A donor with 25 nuclei, in a field

An electron spin 1/2 has H = 300 Sᶻ + Σ A S·I (model values, MHz) with 1 × ²⁰⁹Bi (I = 9/2, A = 50), 6 × ²⁹Si (I = 1/2, A = 15), 6 × ²⁹Si (I = 1/2, A = 8) and 12 × ²⁹Si (I = 1/2, A = 4). Bound the lowest energy E at M = Sᶻ + Σ Iᶻ = −7, 0 and 5.

Bounds are rounded outwards (lower ones down, upper ones up), and the pieces' minima and the coefficients in Hψ/ψ are rounded down. Gains and percentages come from the printed bounds.

A star of bonds has no sign problem, so by Perron–Frobenius each group's total spin K is maximal in the lowest state, K = (9/2, 3, 3, 6). Give each a piece A S·K + βSᶻ − μm, with m = Sᶻ + Kᶻ. These sum to H − μM if Σβ = 300 + 3μ, and then E ≥ μM + the sum of their minima. Their lower Breit–Rabi levels are −A/4 − μm − ½√(A²(K+½)² + 2Aβm + β²), or AK/2 ± β/2 − μm in the stretched states m = ±(K+½). With μ = 0, β = (194, 59, 32, 15) gives E ≥ −223.294 − 55.380 − 29.785 − 20.755 = −329.214 at every M.

Barta's bound is E ≥ min Hψ/ψ for any ψ > 0, with the off-diagonal elements made negative. View a group as 2K qubits with n up, and take ψ = Π zⁿ. To the diagonal energy, flip-flops add −Σ|A|z(2K − n)/2 with the electron up, and −Σ|A|n/(2z) with it down.

M = −7. The basis state Sᶻ = −1/2, Kᶻ = (9/2, −2, −3, −6) gives E ≤ −(300 + 50×9/2 − 15×2 − 8×3 − 4×6)/2 = −223.5. With μ = −9 the minima are:
  A = 50, β = 126, at m = 4: −12.5 + 36 − ½√(250² + 50400 + 126²) ≥ −155.927
  A = 15, β = 91, at m = −3/2: −3.75 − 13.5 − ½√(52.5² − 4095 + 91²) ≥ −58.911
  A = 8, β = 34, at m = −5/2: −2 − 22.5 − ½√(28² − 1360 + 34²) ≥ −36.542
  A = 4, β = 22, at m = −13/2 (stretched): 12 − 11 − 58.5 ≥ −57.500
So E ≥ −155.927 − 58.911 − 36.542 − 57.500 + 63 = −245.88. With z = (1.6, 0.59, 0.25, 0.11), Hψ/ψ is at least:
  electron up, Σn = 9: −404.19 + 65n₁ + 11.925n₂ + 5n₃ + 2.22n₄, least at (0, 0, 0, 9): −384.21
  electron down, Σn = 10: 9 − 40.625n₁ − 20.212n₂ − 20n₃ − 20.182n₄, least at (9, 1, 0, 0): −376.837
So E ≥ −384.21 by Barta. Diagonalizing 445 states certifies [−240.77, −240.76], with ⟨Kᶻ⟩ ≈ (3.87, −1.61, −2.87, −5.96).

M = 0. The basis state Sᶻ = −1/2, Kᶻ = (9/2, 3, −1, −6) gives E ≤ −(300 + 50×9/2 + 15×3 − 8×1 − 4×6)/2 = −269. With μ = −4.4 the minima are:
  A = 50, β = 124, at m = 4: −12.5 + 17.6 − ½√(250² + 49600 + 124²) ≥ −173.419
  A = 15, β = 57, at m = 5/2: −3.75 + 11 − ½√(52.5² + 4275 + 57²) ≥ −43.446
  A = 8, β = 65.8, at m = −3/2: −2 − 6.6 − ½√(28² − 1579.2 + 65.8²) ≥ −38.326
  A = 4, β = 40, at m = −13/2 (stretched): 12 − 20 − 28.6 ≥ −36.600
So E ≥ −173.419 − 43.446 − 38.326 − 36.600 = −291.791. With z = (1.7, 1.7, 1.7, 1), Hψ/ψ is at least:
  electron up, Σn = 16: −532.8 + 67.5n₁ + 20.25n₂ + 10.8n₃ + 4n₄, least at (0, 0, 4, 12): −441.6
  electron down, Σn = 17: 9 − 39.706n₁ − 11.912n₂ − 6.353n₃ − 4n₄, least at (9, 6, 2, 0): −432.532
So E ≥ −441.6 by Barta. Diagonalizing 870 states certifies [−281.53, −281.52], with ⟨Kᶻ⟩ ≈ (4.39, 2.82, −0.82, −5.92).

M = 5. The basis state Sᶻ = −1/2, Kᶻ = (9/2, 3, 3, −5) gives E ≤ −(300 + 50×9/2 + 15×3 + 8×3 − 4×5)/2 = −287. With μ = −2.7 the minima are:
  A = 50, β = 142.9, at m = 4: −12.5 + 10.8 − ½√(250² + 57160 + 142.9²) ≥ −188.837
  A = 15, β = 46, at m = 5/2: −3.75 + 6.75 − ½√(52.5² + 3450 + 46²) ≥ −42.614
  A = 8, β = 42, at m = 3/2: −2 + 4.05 − ½√(28² + 1008 + 42²) ≥ −27.767
  A = 4, β = 61, at m = −9/2: −1 − 12.15 − ½√(26² − 2196 + 61²) ≥ −36.608
So E ≥ −188.837 − 42.614 − 27.767 − 36.608 − 13.5 = −309.326. With z = (1.88, 2.93, 6.36, 13.7), Hψ/ψ is at least:
  electron up, Σn = 21: −1045.29 + 72n₁ + 29.475n₂ + 29.44n₃ + 29.4n₄, least at (0, 3, 6, 12): −427.425
  electron down, Σn = 22: 9 − 38.298n₁ − 10.06n₂ − 4.629n₃ − 2.146n₄, least at (9, 6, 6, 1): −425.962
So E ≥ −427.425 by Barta. Diagonalizing 623 states certifies [−298.121, −298.120], with ⟨Kᶻ⟩ ≈ (4.46, 2.98, 2.95, −4.91).

Each bound's distance from the upper end of E's enclosure, relative to that end's gain below the basis state. The last two bounds optimize a log ψ that is quadratic in the n's:
M | gain | pieces | Barta | quadratic, lower | quadratic, upper
−7 | 17.26 | 30% | 831% | −247.96 (42%) | −240.33 (2.5%)
0 | 12.52 | 82% | 1279% | −289.53 (64%) | −281.42 (0.80%)
5 | 11.12 | 101% | 1163% | −305.19 (64%) | −298.102 (0.16%)